At which order in the interaction does each density-matrix bound fail? The cyclopentadienyl anion (C₅H₅⁻), (6e, 5o)

The model geometry is planar D5h, with these bond lengths in Å: C1–C2, C1–C5, C2–C3, C3–C4, C4–C5 1.39; C1–H1, C2–H2, C3–H3, C4–H4, C5–H5 1.09. H is the Coulomb Hamiltonian of 6 electrons in the 5 active orbitals of a ¹A₁ CASSCF/cc-pVDZ solution, with 15 inner orbitals (9 a₁, 6 b₂) kept full. The orbitals listed are the canonical Hartree–Fock orbitals of this H. This finite model is defined by its integrals in double precision, and its lower bounds say nothing about the continuum.

Orbitals (C2v labels; main atomic weights):
1 (b₁): π(C–C); C 2p 100%
2 (a₂): π(C2–C3, C4–C5); C2/C5 2p 71%, C3/C4 2p 27%
3 (b₁): π(C–C); C3/C4 2p 51%, C1 2p 39%
4 (a₂): π*(C–C); C3/C4 2p 71%, C2/C5 2p 27%
5 (b₁): π*(C1–C2, C1–C5); C2/C5 2p 51%, C1 2p 39%

The determinant Φ with occupations |22200⟩ lies at −192.2047 hartree. E is H's lowest singlet eigenvalue, in millihartree (mEh) from there, and −E will be called the correlation energy. Now let F be Φ's Fock operator and H(λ) = F + λ(H − F), with integrals again in double precision. E(λ) is its lowest singlet eigenvalue minus ⟨Φ|H(λ)|Φ⟩. How do the lower bounds on E(λ)/λ² depend on λ?

Energy bounds are rounded outwards (lower ones down, upper ones up). The gaps and percentages that follow come from the printed numbers, and are rounded up where marked ≤.

⟨H⟩ is linear in the one- and two-electron density matrices (the moments), so its minimum under conditions that every state obeys is a lower bound, here certified in interval arithmetic. The minimizing moments are called the optimum. With annihilators a, occupations n = a†a and their total N, ⟨B†B⟩ ≥ 0 for any linear combination B of monomials aa (D), a†a† (Q) or a†a (G). For aaa (T1) or a†aa (T2), the three-electron terms cancel in ⟨B†B + BB†⟩ ≥ 0. The moments are spin-invariant, and obey the sum rules ⟨X(N − 6)⟩ = ⟨XS_z⟩ = 0 for X = 1 or a†a.

The orbital energies are −275, −57, −57, 520, 520 mEh. As λ → 0, E/λ² tends to the MP2 energy. In it, moving electrons i,j → a,b gives −c(x² + y² − xy)/Δ, with the repulsion integrals x = (i,a|j,b) and y = (i,b|j,a), the rise Δ in orbital energies, and c = 1, 2 or 4 orderings of the indices. The largest terms are:
2,3 → 4,5: (2,4|3,5) = −26 and (2,5|3,4) = 26, so −4×(26² + 26² + 26×26)/1154 = −7.0
2,2 → 4,4: (2,4|2,4) = 67, so −67²/1154 = −3.9
2,2 → 5,5: (2,5|2,5) = 67, so −67²/1154 = −3.9
3,3 → 5,5: (3,5|3,5) = 67, so −67²/1154 = −3.9
3,3 → 4,4: (3,4|3,4) = 67, so −67²/1154 = −3.9
1,2 → 4,5: (1,4|2,5) = 27 and (1,5|2,4) = 27, so −4×(27² + 27² − 27×27)/1372 = −2.1
1,1 → 4,4: (1,4|1,4) = 46, so −46²/1590 = −1.3
From unrounded integrals, all terms add up to −29.22 (uncertified).

Bounds on E/λ², from above by the numerically exact full-CI state Ψ, with each gap as a share of that correlation energy. Pauli caps each spin orbital at one electron, and – was not solved. At λ = 2, the lowest state is no longer one that resembles Φ.
λ | weight of Φ | upper | D+Pauli | DQ | DG | DQG | DQG+T1 | DQG+T1+T2
1/32 | 0.99998 | −29.5273 | −23276 (78729%) | −76.5 (159%) | −34.10 (15%) | −29.744 (0.73%) | −29.5501 (0.077%) | –
1/16 | 0.99990 | −29.8448 | −11771 (39341%) | −77.2 (159%) | −34.57 (16%) | −30.048 (0.68%) | −29.8688 (0.080%) | –
1/8 | 0.9996 | −30.5026 | −6021 (19639%) | −78.5 (157%) | −35.54 (17%) | −30.6916 (0.62%) | −30.5303 (0.091%) | −30.5027 (≤ 0.00033%)
1/4 | 0.9982 | −31.9162 | −3152 (9776%) | −81.3 (155%) | −37.68 (18%) | −32.149 (0.73%) | −31.9652 (0.15%) | −31.9164 (≤ 0.00063%)
1/2 | 0.9913 | −35.2056 | −1724 (4797%) | −87.9 (150%) | −42.94 (22%) | −35.802 (1.7%) | −35.410 (0.58%) | −35.2069 (0.0037%)
1 | 0.946 | −44.3829 | −1007 (2169%) | −105.9 (139%) | −60.05 (35%) | −47.25 (6.5%) | −45.115 (1.6%) | −44.4259 (0.097%)
2 | 0.000 | −84.70 | −619 (631%) | −236.9 (180%) | −140.5 (66%) | −102.75 (21%) | −99.52 (17%) | −96.58 (14%)
−1/2 | 0.9955 | −25.0660 | −1740 (6842%) | −67.3 (168%) | −27.96 (12%) | −25.780 (2.8%) | −25.1059 (0.16%) | −25.0664 (0.0016%)
−1 | 0.986 | −22.0263 | −994 (4413%) | −60.9 (176%) | −24.98 (13%) | −23.092 (4.8%) | −22.1307 (0.47%) | −22.0292 (0.013%)
seconds at λ = 1 | – | – | 0.02 | 0.03 | 0.04 | 0.05 | 0.09 | 0.2

If a gap in E goes as λᵖ, then doubling λ multiplies the gap in E/λ² by 2ᵖ⁻².
conditions | λ | p
D+Pauli | 1/32 to 1/16 | 2 + log₂(11741.1552/23246.4727) = 1.0
DQ | 1/32 to 1/16 | 2 + log₂(47.3552/46.9727) = 2.0
DG | 1/32 to 1/16 | 2 + log₂(4.7252/4.5727) = 2.0
DQG | 1/32 to 1/16 | 2 + log₂(0.2032/0.2167) = 1.9
DQG+T1 | 1/32 to 1/16 | 2 + log₂(0.0240/0.0228) = 2.1
To judge by these couplings: D+Pauli fails already at first order; DQ, DG, DQG and DQG+T1 get the second-order (MP2) term wrong; DQG+T1+T2 is too tight to measure.

An eigenvalue is the least value of a condition's mean square over B with coefficients of norm 1. These are uncertified, like the moments below (– if above −10⁻⁵).
λ | 1/8 | 1/4 | 1/2 | 1 | 2 | −1/2 | −1
G at the DQ optimum | −0.0022 | −0.0093 | −0.042 | −0.22 | −0.65 | −0.024 | −0.075
T1 at the DQG optimum | – | −0.00005 | −0.00038 | −0.0055 | −0.067 | −0.00020 | −0.00082
T2 at the DQG optimum | −0.00002 | −0.00008 | −0.00059 | −0.0069 | −0.11 | −0.00036 | −0.0013

At λ = 1/4, the DQ optimum violates G, for example on orbitals 2 [π(C2–C3, C4–C5)] and 3 [π(C–C)]. Take B₁ = a†₃↓a₂↓ and B₂ = a†₂↑a₃↑.
rounded mean of | Ψ | DQ
B₁†B₁ = n₂↓(1−n₃↓) = n₂↓ − n₂↓n₃↓ | 0.0006 | 0.0000
B₂†B₂ = (1−n₂↑)n₃↑ = n₃↑ − n₂↑n₃↑ | 0.0006 | 0.0000
B₁†B₂ = a†₂↓a₃↓a†₂↑a₃↑ = a†₂↑a†₂↓a₃↓a₃↑ | 0.0005 | 0.0029
In the last column B₁ has a mean square of about zero, which by Cauchy–Schwarz leaves no room for such a cross term. For B = B₁ − B₂, ⟨B†B⟩ = 0.0000 + 0.0000 − 2×0.0029 = −0.0058, against 0.0002 in Ψ.

At λ = 1/4, the DQG optimum violates T2, for example on orbitals 1 [π(C–C)], 2 [π(C2–C3, C4–C5)], 3 [π(C–C)], 4 [π*(C–C)] and 5 [π*(C1–C2, C1–C5)]. Take B₁ = a†₂↓a₃↑a₁↑, B₂ = a†₄↓a₅↑a₃↑, B₃ = a†₅↓a₄↑a₃↑ and B₄ = a†₁↓a₃↑a₂↑ (braces are anticommutators).
rounded mean of | Ψ | DQG
{B₁†, B₁} = n₁↑(1−n₂↓)n₃↑ + (1−n₁↑)n₂↓(1−n₃↑) = n₂↓ − n₁↑n₂↓ + n₁↑n₃↑ − n₂↓n₃↑ | 0.000625 | 0.000622
{B₂†, B₂} = n₃↑(1−n₄↓)n₅↑ + (1−n₃↑)n₄↓(1−n₅↑) | 0.000614 | 0.000571
{B₃†, B₃} = n₃↑n₄↑(1−n₅↓) + (1−n₃↑)(1−n₄↑)n₅↓ | 0.000614 | 0.000571
{B₄†, B₄} = (1−n₁↓)n₂↑n₃↑ + n₁↓(1−n₂↑)(1−n₃↑) | 0.000258 | 0.000264
{B₁†, B₂} = −[n₃↑ + (1−n₃↑)]a†₁↑a†₄↓a₅↑a₂↓ = −a†₁↑a†₄↓a₅↑a₂↓ | −0.000071 | −0.000074
{B₁†, B₃} = −[n₃↑ + (1−n₃↑)]a†₁↑a†₅↓a₄↑a₂↓ = −a†₁↑a†₅↓a₄↑a₂↓ | −0.000071 | −0.000074
{B₁†, B₄} = −[n₃↑ + (1−n₃↑)]a†₁↑a†₁↓a₂↓a₂↑ = −a†₁↑a†₁↓a₂↓a₂↑ | −0.000239 | −0.000259
{B₂†, B₃} = −[n₃↑ + (1−n₃↑)]a†₅↑a†₅↓a₄↓a₄↑ = −a†₅↑a†₅↓a₄↓a₄↑ | −0.000473 | −0.000463
{B₂†, B₄} = −[n₃↑ + (1−n₃↑)]a†₁↓a†₅↑a₄↓a₂↑ = −a†₁↓a†₅↑a₄↓a₂↑ | −0.000071 | −0.000074
{B₃†, B₄} = −[n₃↑ + (1−n₃↑)]a†₁↓a†₄↑a₅↓a₂↑ = −a†₁↓a†₄↑a₅↓a₂↑ | −0.000071 | −0.000074
For B = B₁ + 2B₂ + 2B₃ + 2B₄, the last column gives ⟨B†B + BB†⟩ = 0.000622 + 4×0.000571 + 4×0.000571 + 4×0.000264 − 4×0.000074 − 4×0.000074 − 4×0.000259 − 8×0.000463 − 8×0.000074 − 8×0.000074 = −0.000270, against 0.000125 in Ψ.

At λ = 2, the DQ optimum violates G, for example on orbitals 2 [π(C2–C3, C4–C5)], 3 [π(C–C)], 4 [π*(C–C)] and 5 [π*(C1–C2, C1–C5)]. Take B₁ = a†₂↑a₃↓, B₂ = a†₄↑a₅↓ and B₃ = a†₅↑a₄↓.
rounded mean of | Ψ | DQ
B₁†B₁ = (1−n₂↑)n₃↓ = n₃↓ − n₂↑n₃↓ | 0.232 | 0.270
B₂†B₂ = (1−n₄↑)n₅↓ = n₅↓ − n₄↑n₅↓ | 0.233 | 0.254
B₃†B₃ = n₄↓(1−n₅↑) = n₄↓ − n₄↓n₅↑ | 0.267 | 0.254
B₁†B₂ = a†₃↓a₂↑a†₄↑a₅↓ = a†₃↓a†₄↑a₅↓a₂↑ | −0.007 | −0.229
B₁†B₃ = a†₃↓a₂↑a†₅↑a₄↓ = a†₃↓a†₅↑a₄↓a₂↑ | 0.098 | 0.229
B₂†B₃ = a†₅↓a₄↑a†₅↑a₄↓ = −a†₅↑a†₅↓a₄↓a₄↑ | 0.116 | 0.150
For B = B₁ + B₂ − B₃, the last column gives ⟨B†B⟩ = 0.270 + 0.254 + 0.254 − 2×0.229 − 2×0.229 − 2×0.150 = −0.438, against 0.290 in Ψ.

At λ = 2, the DQG optimum violates T1, for example on orbitals 2 [π(C2–C3, C4–C5)], 3 [π(C–C)], 4 [π*(C–C)] and 5 [π*(C1–C2, C1–C5)]. Take B₁ = a₄↓a₄↑a₃↑, B₂ = a₅↓a₄↑a₂↑ and B₃ = a₄↑a₃↓a₂↑.
rounded mean of | Ψ | DQG
{B₁†, B₁} = n₃↑n₄↑n₄↓ + (1−n₃↑)(1−n₄↑)(1−n₄↓) = 1 − n₃↑ − n₄↑ − n₄↓ + n₃↑n₄↑ + n₃↑n₄↓ + n₄↑n₄↓ | 0.126 | 0.220
{B₂†, B₂} = n₂↑n₄↑n₅↓ + (1−n₂↑)(1−n₄↑)(1−n₅↓) | 0.225 | 0.181
{B₃†, B₃} = n₂↑n₃↓n₄↑ + (1−n₂↑)(1−n₃↓)(1−n₄↑) | 0.268 | 0.147
{B₁†, B₂} = [n₄↑ + (1−n₄↑)]a†₃↑a†₄↓a₅↓a₂↑ = a†₃↑a†₄↓a₅↓a₂↑ | 0.103 | 0.151
{B₁†, B₃} = −[n₄↑ + (1−n₄↑)]a†₃↑a†₄↓a₃↓a₂↑ = −a†₃↑a†₄↓a₃↓a₂↑ | 0.080 | −0.009
{B₂†, B₃} = −[n₂↑n₄↑ − (1−n₂↑)(1−n₄↑)]a†₅↓a₃↓ = (1 − n₂↑ − n₄↑)a†₅↓a₃↓ | 0.213 | 0.123
For B = B₁ − 2B₂ + 2B₃, the last column gives ⟨B†B + BB†⟩ = 0.220 + 4×0.181 + 4×0.147 − 4×0.151 − 4×0.009 − 8×0.123 = −0.092, against 0.302 in Ψ.

At λ = −1, the DG optimum violates Q, for example on orbitals 2 [π(C2–C3, C4–C5)], 3 [π(C–C)], 4 [π*(C–C)] and 5 [π*(C1–C2, C1–C5)]. Take B₁ = a†₃↓a†₅↑ and B₂ = a†₂↑a†₄↓.
rounded mean of | Ψ | DG
B₁†B₁ = (1−n₃↓)(1−n₅↑) = 1 − n₃↓ − n₅↑ + n₃↓n₅↑ | 0.0037 | 0.0028
B₂†B₂ = (1−n₂↑)(1−n₄↓) = 1 − n₂↑ − n₄↓ + n₂↑n₄↓ | 0.0037 | 0.0028
B₁†B₂ = a₅↑a₃↓a†₂↑a†₄↓ = a†₂↑a†₄↓a₅↑a₃↓ | −0.0032 | −0.0036
In the last column the cross term's size exceeds the Cauchy–Schwarz limit √(0.0028×0.0028) = 0.0028. For B = B₁ + B₂, ⟨B†B⟩ = 0.0028 + 0.0028 − 2×0.0036 = −0.0016, against 0.0010 in Ψ.

The DQ gap is 3.9 times the DG gap with repulsion (λ = 1), and 13 times it with attraction (λ = −1).